The ground-state spin of Fe₈ as a sulfide-bridged trigonal prism with both ends capped

All 8 sites are Fe³⁺ (s = 5/2). H = Σ J Sᵢ·Sⱼ over 15 bonds (model values, cm⁻¹):
J = 400 on 2–5, 3–6, 4–7
J = 200 on 1–2, 1–3, 1–4, 2–3, 2–4, 3–4, 5–6, 5–7, 5–8, 6–7, 6–8, 7–8
Without diagonalizing, which total spin from 0 to 20 has the least energy E(S)? M is the total Sᶻ.

Bounds are rounded outwards (lower ones down, upper ones up). Differences and the percentage come from the printed bounds.

Lieb–Mattis fails on the loop 1–2–3–1, with its 3 antiferromagnetic bonds. A best collinear state turns 3, 4, 5, 8 down and frustrates 1–2, 3–4, 5–8, 6–7, for an energy −22500 + 2×5000 = −12500 and |M| = 0.

S(A) sums the spins on the sites A, and a ⊗ b → c gives the sizes of two spins and of their sum. In a coupled state Sᵢ acts as gᵢS(A) (projection theorem), with g = 1 at first. Joining A to B adds the energy K times the product S(A)·S(B), where K = Σ J gᵢgⱼ over the bonds between them:
  Align S(1,7) to 5: g = 1/2.
  Align S(2,6) to 5: g = 1/2.
  Align S(3,5) to 5: g = 1/2.
  Align S(4,8) to 5: g = 1/2.
  S(2,6) with S(3,5), 5 ⊗ 5 → 0: product (0 − 30 − 30)/2 = −30, K = 2×200×(1/2)×(1/2) + 2×400×(1/2)×(1/2) = 300, energy −9000.
  S(1,7) with S(4,8), 5 ⊗ 5 → 0: product (0 − 30 − 30)/2 = −30, K = 2×200×(1/2)×(1/2) + 400×(1/2)×(1/2) = 200, energy −6000.
So min E ≤ −9000 − 6000 = −15000, with S = 0. A matrix-product state certifies E(0) ≤ −15514. Any sector with a lower bound above that is out.

Split H − 1000M into solvable pieces, whose minima add up to a lower bound. M′ is a piece's own M:
  400 S₂·S₅ − 400M′ is least at 5/2 ⊗ 5/2 → 0: 400×(−8.75) − 400×0 = −3500; likewise S₃·S₆ and S₄·S₇
  100 S(1,2,3,4)² − 600M′ is least at spin 2: 100×6 − 600×2 = −600; likewise S(5,6,7,8)²
The pieces' fields total 600 on 1, 8; 600 + 400 = 1000 on 2…7. The field missing on single spins costs at most 2×400×(5/2) = 2000. Subtract the squares' s(s+1) terms, 7000. The sum is −3×3500 − 2×600 − 2000 − 7000 = −20700, so at M = S, E(S) ≥ −20700 + 1000S. That reaches −15514 at S ≈ 5.19, and excludes S ≥ 6.

A moment bound minimizes ⟨H⟩ requiring only ⟨O†O⟩ ≥ 0 for spin polynomials O of a given degree (at degree 3, scalars and vectors on connected sites), and that S² acts as S(S+1) in the moments used. Optimality adds two facts about a sector's lowest state: ⟨[H, Sᵢ·Sⱼ×Sₖ]⟩ = 0, and ⟨[O, [H, O]]⟩ ≥ 0 for O = Σ c Sᵢ·Sⱼ. Certified bounds on E(S) (costs are for S = 0), with a dash where one wasn't run:
S | multiplets | degree 1 (6 moments, <0.1 s) ≥ | degree 2 (59, <0.1 s) ≥ | + optimality (59, <0.1 s) ≥ | + degree 3 (305, 0.9 s) ≥ | trial ≤
0 | 2666 | −17501 | −15711 | −15691 | −15549 | −15514
1 | 7700 | −17401 | −15614 | −15595 | −15461 | −15416
2 | 11,900 | −17201 | −15418 | – | – | –
3 | 14,875 | −16901 | −15125 | – | – | –
4 | 16,429 | −16501 | −14732 | – | – | –
5 | 16,576 | −16001 | −14231 | – | – | –
The spins not listed are already excluded.

Degree 1 removes none; degree 2 removes S = 2 to 5; optimality removes none; degree 3 removes S = 1. E(0) is enclosed to 35 cm⁻¹ (0.23% of 15514). So the ground state has S = 0, as the collinear state suggests. The lowest level of another spin lies between −15461 + 15514 = 53 and −15416 + 15549 = 133 cm⁻¹ higher.

Uncertified, symmetrized ⟨Sᵢ·Sⱼ⟩ at S = 0 in the last relaxation (trial state in brackets), for one bond of each symmetry class: −2.88 (−2.80) on 1–2, −2.07 (−2.12) on 2–3, −8.01 (−8.01) on 2–5.